A particle in a polyiamond of 40 triangles

·· ▼A ▲B ▼C ▲D ▼E ▲F ·· ▲G
▼H ▲I ▼J ▲K ▼L ▲M ▼N ▲O ▼P
▲Q ▼R ▲S ▼T ▲U ▼V ▲W ▼X ▲Y
▼Z ▲a ▼b ▲c ▼d ▲e ▼f ▲g ··
▲h ▼i ▲j ▼k ▲l ▼m ▲n ·· ··

These equilateral triangles of side 1 are joined along their common edges. Bound the lowest eigenvalue λ₁ of the continuum −∇² with hard walls. Which corners limit the accuracy?

Bounds are rounded outwards (lower ones down, upper ones up), and the tabulated levels μ are rounded down. Gaps come from the printed bounds.

The area is 10√3, so Faber–Krahn gives λ₁ ≥ 1.048. Along the three lattice directions, chord lengths ℓ are at most (5, 5, 5) in K, T and U; (5, 5, 4) in J, L, M, S, V, W, d, e and m; (5, 4, 4) in I, R, b, c, f, k and l. Each chord costs at least π²/ℓ², |∇ψ|² is 2/3 of the three squared derivatives' sum, and no triangle, listed or not, has a smaller Σ1/ℓ² than the first, so λ₁ ≥ (2π²/3)(1/25 + 1/25 + 1/25) ≥ 0.7895.

Crouzeix–Raviart functions are linear on each triangle and match only at edge midpoints. Their lowest level μ obeys μu = 16u − 4s, where s sums u over the other edges of an edge's two triangles. By Collatz–Wielandt, the largest s/u for any positive u on the 49 inner edges bounds μ from below:

edge | u | s | s/u ≤
AB | 17 | 22 + 39 = 61 | 3.589
BC | 22 | 17 + 39 + 26 = 82 | 3.728
BJ | 39 | 17 + 22 + 45 + 62 = 146 | 3.744
CD | 26 | 22 + 25 + 50 = 97 | 3.731
DE | 25 | 26 + 50 + 15 = 91 | 3.640
DL | 50 | 26 + 25 + 69 + 66 = 186 | 3.720
EF | 15 | 25 + 29 = 54 | 3.600
FN | 29 | 15 + 55 + 38 = 108 | 3.725
GP | 6 | 22 | 3.667
HI | 24 | 45 + 43 = 88 | 3.667
IJ | 45 | 39 + 24 + 43 + 62 = 168 | 3.734
IR | 43 | 24 + 45 + 32 + 59 = 160 | 3.721
JK | 62 | 39 + 45 + 69 + 79 = 232 | 3.742
KL | 69 | 50 + 62 + 79 + 66 = 257 | 3.725
KT | 79 | 62 + 69 + 78 + 86 = 295 | 3.735
LM | 66 | 50 + 69 + 55 + 73 = 247 | 3.743
MN | 55 | 29 + 66 + 73 + 38 = 206 | 3.746
MV | 73 | 66 + 55 + 83 + 69 = 273 | 3.740
NO | 38 | 29 + 55 + 22 + 36 = 142 | 3.737
OP | 22 | 6 + 38 + 36 = 80 | 3.637
OX | 36 | 38 + 22 + 49 + 23 = 132 | 3.667
QR | 32 | 43 + 16 + 59 = 118 | 3.688
QZ | 16 | 32 + 26 = 58 | 3.625
RS | 59 | 43 + 32 + 78 + 67 = 220 | 3.729
ST | 78 | 79 + 59 + 67 + 86 = 291 | 3.731
Sb | 67 | 59 + 78 + 50 + 63 = 250 | 3.732
TU | 86 | 79 + 78 + 83 + 81 = 321 | 3.733
UV | 83 | 73 + 86 + 81 + 69 = 309 | 3.723
Ud | 81 | 86 + 83 + 69 + 65 = 303 | 3.741
VW | 69 | 73 + 83 + 49 + 53 = 258 | 3.740
WX | 49 | 36 + 69 + 53 + 23 = 181 | 3.694
Wf | 53 | 69 + 49 + 51 + 28 = 197 | 3.717
XY | 23 | 36 + 49 = 85 | 3.696
Za | 26 | 16 + 50 + 29 = 95 | 3.654
ab | 50 | 67 + 26 + 29 + 63 = 185 | 3.700
ai | 29 | 26 + 50 + 13 + 18 = 107 | 3.690
bc | 63 | 67 + 50 + 69 + 49 = 235 | 3.731
cd | 69 | 81 + 63 + 49 + 65 = 258 | 3.740
ck | 49 | 63 + 69 + 25 + 26 = 183 | 3.735
de | 65 | 81 + 69 + 51 + 42 = 243 | 3.739
ef | 51 | 53 + 65 + 42 + 28 = 188 | 3.687
em | 42 | 65 + 51 + 23 + 18 = 157 | 3.739
fg | 28 | 53 + 51 = 104 | 3.715
hi | 13 | 29 + 18 = 47 | 3.616
ij | 18 | 29 + 13 + 25 = 67 | 3.723
jk | 25 | 49 + 18 + 26 = 93 | 3.720
kl | 26 | 49 + 25 + 23 = 97 | 3.731
lm | 23 | 42 + 26 + 18 = 86 | 3.740
mn | 18 | 42 + 23 = 65 | 3.612

So μ ≥ 16 − 4×206/55 = 56/55, from MN. Liu's bound 1/λ₁ ≤ 1/μ + (0.1893h)² allows for what such functions miss on triangles of side h. With h = 1 it gives λ₁ ≥ 0.9823. From above, take a continuous piecewise linear ψ with these values on the lattice with h = 1/2, where dots lie on the wall:

     ·   ·   ·   ·   ·   ·   ·       ·
       ·   2   4   5   5   4   ·   ·   ·
 ·   ·   ·   7  10  11   9   5   ·   0   ·
   ·   3   8  13  15  14  11   6   2   ·
     ·   8  14  17  18  15  10   5   ·
   ·   6  13  17  19  17  13   7   2   ·
 ·   4  10  15  18  17  14   8   ·   ·   ·
   ·   5  11  14  15  13   8   3   ·
     ·   6   9  11  10   7   ·   ·   ·
   ·   2   4   5   6   4   2   ·
 ·   ·   ·   ·   ·   ·   ·   ·   ·

With Σψ² = 6386 and Σψψ′ = 17617 over neighbouring pairs, λ₁ ≤ 32(19158 − 17617)/(19158 + 17617) ≤ 1.341. On finer meshes, the same two methods give:

h | edges | μ | lower | upper | gap/upper | time
1/2 | 218 | 1.1896 | 1.177 | 1.331 | 12% | 20 ms
1/4 | 916 | 1.2264 | 1.223 | 1.281 | 4.5% | 40 ms
1/8 | 3752 | 1.241 | 1.240 | 1.263 | 1.8% | 0.1 s
1/16 | 15184 | 1.24698 | 1.2467 | 1.2557 | 0.72% | 1.5 s (also bounding λ₂ to λ₅)

The finest mesh also proves λ₂ ≥ ρ = 2.85. For a normalized trial state u of energy Λ < ρ and a field σ with div σ = −Λu, let η² = ∫|σ − ∇u|². Lehmann–Goerisch gives 1/λ₁ ≤ 1/Λ + ρη²/(Λ²(ρ − Λ)).

degree | triangles | η² | lower | upper Λ | gap/upper | time
2 | 160 | 0.017 | 1.233 | 1.263 | 2.4% | 20 ms
4 | 160 | 0.0043 | 1.2462 | 1.2539 | 0.61% | 40 ms
2 | 300, graded | 0.0022 | 1.2492 | 1.2532 | 0.32% | 30 ms
4 | 440, graded | 2.0×10⁻⁵ | 1.251188 | 1.251224 | 0.0029% | 0.1 s

At a corner of angle θ, ψ grows as r to the power 180°/θ. With degree 4 and no grading, the small triangles that touch singular corners hold these shares of η²:

corner shared by | angle | exponent | share
WXYfg | 300° | 3/5 | 28.9%
efgmn | 300° | 3/5 | 26.6%
ABHIJ | 300° | 3/5 | 24.6%
FGNOP | 300° | 3/5 | 11.6%
HIQR | 240° | 3/4 | 4.1%
Zahi | 240° | 3/4 | 2.1%
OPXY | 240° | 3/4 | 1.7%
the other three together | – | – | 0.1%

The rest of the mesh holds 0.3%.